A strict-correlation bound on the ground state of two electrons hopping on 9 sites of a face-centred cubic lattice

A finite lattice model has two spin-½ electrons, at most two per site. With coordinates in units of 1/√2, the sites are A (3,1,0), B (2,2,0), C (1,0,1), D (0,1,1), E (1,2,1), F (1,1,2), G (0,2,2), H (2,2,2), J (1,0,3). The Coulomb pair energy 60/r is rounded to w = 60, 42, 35, 30, 27, 23 at squared distances r² = 1, 2, 3, 4, 5, 7. A pair on one site has w = 90. A trap 18r² around F gives the rounded site energies v = A 72, B 54, C 18, D 18, E 18, F 0, G 18, H 18, J 18. With n_i counting the particles on site i, the Hamiltonian is Ĥ = T + Σ v_i n_i + W, where W is the total repulsion and T hops with amplitude −t = −10 along the bonds AB, BE, CD, CF, DE, DF, DG, EF, EG, EH, FG, FH, FJ. E₀ is its lowest eigenvalue.

Bounds are rounded outwards (lower ones down, upper ones up). Gaps come from the printed numbers.

The pair energies are
   A  B  C  D  E  F  G  H  J
A 90 60 35 27 35 30 23 35 23
B    90 35 35 60 35 30 42 23
C       90 60 42 60 35 35 42
D          90 60 60 60 35 35
E             90 60 60 60 30
F                90 60 60 60
G                   90 42 35
H                      90 35
J                         90

Upper bounds. Without hopping, the best configuration (list of occupied sites) is EJ, with repulsion 30 and site energy 36, so E₀ ≤ 66. A trial vector from diagonalizing 81 states of least |S_z| gives E₀ ≤ 10.84, with ⟨n⟩ = A 0.0003, B 0.01, C 0.17, D 0.31, E 0.32, F 0.66, G 0.24, H 0.18, J 0.11. Gaps are relative to the 55.16 that hopping gains.

Lower bounds. For any potential u, Ĥ = (T + Σ (v_i + u_i) n_i) + (W − Σ u_i n_i). The first part describes free fermions, and is at least the sum of its lowest filled levels, which are rounded down here. The second is classical, and is at least its minimum over the 45 configurations.
1. Take u = 0. The filled levels sum to −2·25.56 = −51.12. The classical minimum is 23, at AG (tied with AJ and BJ). So E₀ ≥ −28.12 (gap 71%).
2. Take u = −v, which leaves bare hopping. The filled levels sum to −2·37.30 = −74.60. The classical minimum is 30 + 36 = 66, at EJ. So E₀ ≥ −8.60 (gap 35%).
3. Take the mean field of the trial occupations, Σ_{j≠i} w_ij ⟨n_j⟩ + 45⟨n_i⟩, rounded and shifted: u = (0, 17, 39, 48, 49, 50, 46, 38, 27). The filled levels sum to 2·20.94 = 41.88. The classical minimum is 35 − 86 = −51, at DH. So E₀ ≥ −9.12 (gap 36%).
4. Maximize over u, which is Kohn–Sham theory with the strictly correlated functional, and round: u = (0, 5, 23, 30, 30, 48, 30, 23, 18). The filled levels sum to 2·9.41 = 18.82. The classical minimum is 30 − 48 = −18, at AF (tied with BF, CG, DF, DH, EF, EJ and FG). So E₀ ≥ 0.82 (gap 18%).

Before u is rounded, mixtures of the free ground states and of the classical minima share one density, A 0.0004, B 0.02, C 0.18, D 0.35, E 0.38, F 0.55, G 0.25, H 0.19, J 0.08 (uncertified). The determinant of the filled levels is itself a trial state, with energy at most 13.7. The gap of 10.02 has two sources: the trial vector lies 2.07 above step 4's sum of levels and 7.95 above its classical minimum. Eight of the vector's likeliest configurations are
configuration | repulsion W | Σu | W − Σu above its minimum | probability
EF | 60 | 78 | 0 | 0.132
DF | 60 | 78 | 0 | 0.122
FG | 60 | 78 | 0 | 0.094
FF | 90 | 96 | 12 | 0.086
FH | 60 | 71 | 7 | 0.056
CF | 60 | 71 | 7 | 0.054
DE | 60 | 60 | 18 | 0.046
DH | 35 | 53 | 0 | 0.043

Changing the hopping, with u optimized anew and each gap relative to that hopping's gain:
t | E₀ ≥, with u = 0 | E₀ ≥, best u | E₀ ≤ | gap
1 | 22.2 | 63.79 | 65.07 | 138%
3 | 16.1 | 51.74 | 57.75 | 73%
10 | −28.2 | 0.82 | 10.84 | 18%
30 | −174.7 | −147.36 | −135.89 | 5.7%
100 | −695.9 | −668.18 | −656.93 | 1.6%